²⁰F in the d5/2–s1/2–d3/2 shell model with pairing and quadrupole forces

²⁰F is modelled as one proton and three neutrons outside an inert ¹⁶O core, in the finite basis of the orbits 0d5/2, 1s1/2 and 0d3/2 at ε = 0, 0.9 and 5.1 MeV. They interact only through isovector pairing of time-reversed states, with G = 0.8 MeV (so that a J = 0 pair in one orbit gains (j + ½)G), and the force −0.4 MeV·(r₁r₂/b²)² P₂(cos θ₁₂) between distinct nucleons, for oscillator orbitals of length b. Bound the ground-state energy E, the lowest of 394 levels.

Bounds are rounded outwards (lower ones down, upper ones up). Gaps come from the printed numbers, and each set of other percentages is rounded to sum to 100%, counting any unlisted rest.

Diagonal elements of the interaction V, in MeV:
d5/2–d5/2, J = 0…5: −3.52, −0.74, −0.11, 0.46, 0.56, −0.40
d5/2–s1/2, J = 2, 3: 0.16, −0.80 (T = 0) and −0.16, 0.80 (T = 1)
d5/2–d3/2, J = 1…4: −0.87, 0.30, 0.43, −0.40 (T = 0) and −0.70, −0.08, 0.80, −0.16 (T = 1)
s1/2–s1/2, J = 0, 1: −0.80, 0
s1/2–d3/2, J = 1, 2: −0.80, −0.16 (T = 0) and 0.80, 0.16 (T = 1)
d3/2–d3/2, J = 0…3: −2.58, −0.20, 0.59, −0.20
Between J = 0 pairs in d5/2, s1/2, d3/2, V ≈ [−3.52, −2.77, −2.30; −2.77, −0.80, −2.26; −2.30, −2.26, −2.58].

Average over all determinants of protons (d5/2)¹, neutrons (d5/2)³. Pair counts times means of the unrounded V, isospin 0 then 1, are 1.75·(−0.160) + 4.25·0.064 for d5/2–d5/2. With Σε = 0, this centroid gives E ≤ 0.00.

H is the sum over 6 pairs of V + (ε₁ + ε₂)/3, whose lowest eigenvalues, with their (J, T), are at least −6.446 (0, 1), −1.817 (1, 0), −1.496 (3, 0) and −1.178 (2, 1). So E ≥ 6·(−6.446) ≥ −38.68. By Yang's bound one pair state holds at most 4·22/(2·24) = 11/6 pairs, so filling the multiplets gives E ≥ (11/2)·(−6.446) + (1/2)·(−1.817) ≥ −36.37.

Minimizing ⟨H⟩ over two-body density matrices that obey necessary conditions gives a lower bound. Coupled to good angular momentum, the matrix has 63 entries, with ⟨T²⟩ ≥ 2. D, Q and G require ⟨O†O⟩ ≥ 0 for O = aa, a†a† and a†a, and T1 and T2 require ⟨O†O + OO†⟩ ≥ 0 for a†a†a† and a†a†a, in blocks labelled by the rank and isospin of O. Where a row's optimum clearly violates a block not yet imposed, one is named. The last row gives up isospin averaging, to fix exactly Z = 1 valence proton.
conditions | blocks, largest size | E ≥ | gap | violated eigenvalue | time
D | 10, 5 | −38.68 | 439% | G(1, 0): −0.48 | 30 ms
DQ | 20, 5 | −38.68 | 439% | G(1, 0): −0.48 | 50 ms
DG | 22, 8 | −14.45 | 102% | T2(3/2, 1/2): −0.027 | 80 ms
DQG | 32, 8 | −14.45 | 102% | T2(3/2, 1/2): −0.027 | 0.1 s
+T1 | 45, 22 | −14.45 | 102% | T2(3/2, 1/2): −0.027 | 0.2 s
+T2 | 60, 66 | −13.12 | 83% | – | 1 s
+sharp Z | 64, 130 | −10.14 | 41% | – | 19 s
From above, Hartree–Fock (0.3 s) gives −3.77 and diagonalization (394 states, 10 ms) gives −7.17. So −10.14 ≤ E ≤ −7.17 MeV, with the lower bound from the +sharp Z row, whose own certificate isn't printed. Gaps to that upper bound are shares of 7.17 MeV, the trial state's gain below the centroid.

In the trial state, the DQG certificate's squares make up its gap of 7.28 MeV (T² 85%, D 11%, G 4%). Of its 12 G blocks, these matter most. Listed, from unrounded values, are the lowest eigenvalue at the DQ optimum, the MeV lost if the block is dropped, its squares' value in the trial state, and the main transitions in its leading square.
block | eigenvalue | loss | value | transitions
(1, 0) | −0.48 | 3.0 | 0.07 | 50% d3/2→d3/2, 29% d3/2→d5/2, 9% d5/2→d5/2
(3, 0) | −0.44 | 0.96 | 0.16 | 32% d5/2→d5/2, 29% d3/2→d5/2, 16% d5/2→s1/2
(5, 0) | −0.40 | 0.28 | 0.03 | 100% d5/2→d5/2
(2, 0) | −0.44 | 0.24 | 0.05 | 71% d3/2→s1/2, 15% s1/2→d3/2, 8% s1/2→d5/2

The orbits' occupations (uncertified), and the number of pairs in the fullest J = 0 isotriplet, with I the total spin:
optimum | d5/2 | s1/2 | d3/2 | pairs | ⟨I²⟩
DQ | 2.41 | 0.96 | 0.63 | 6.00 | −48.4
DQG | 2.72 | 0.92 | 0.36 | 2.00 | 0.02
+T1 | 2.72 | 0.92 | 0.36 | 2.00 | 0.02
+T2 | 2.81 | 0.87 | 0.32 | 1.80 | 0.05
Hartree–Fock | 3.15 | 0.73 | 0.12 | 0.35 | 17.7
diagonalization | 3.07 | 0.63 | 0.30 | 1.51 | 0.0

Neighbouring nuclei, with the same H, have these two lower bounds and upper bound:
nucleus | DQG | +T2, proton number fixed exactly | E ≤
¹⁸F | −5.56 | −5.56 | −5.55
¹⁹F | −10.66 | −8.39 | −7.10
²⁰F | −14.45 | −10.14 | −7.17
²¹F | −16.29 | −10.58 | −8.94
²²F | −17.16 | −9.53 | −5.08
Removing a neutron from ²⁰F changes E by −1.22 to 3.04 MeV. E(¹⁹F) + E(²¹F) − 2E(²⁰F) is between −4.63 and 4.24, which leaves its sign open.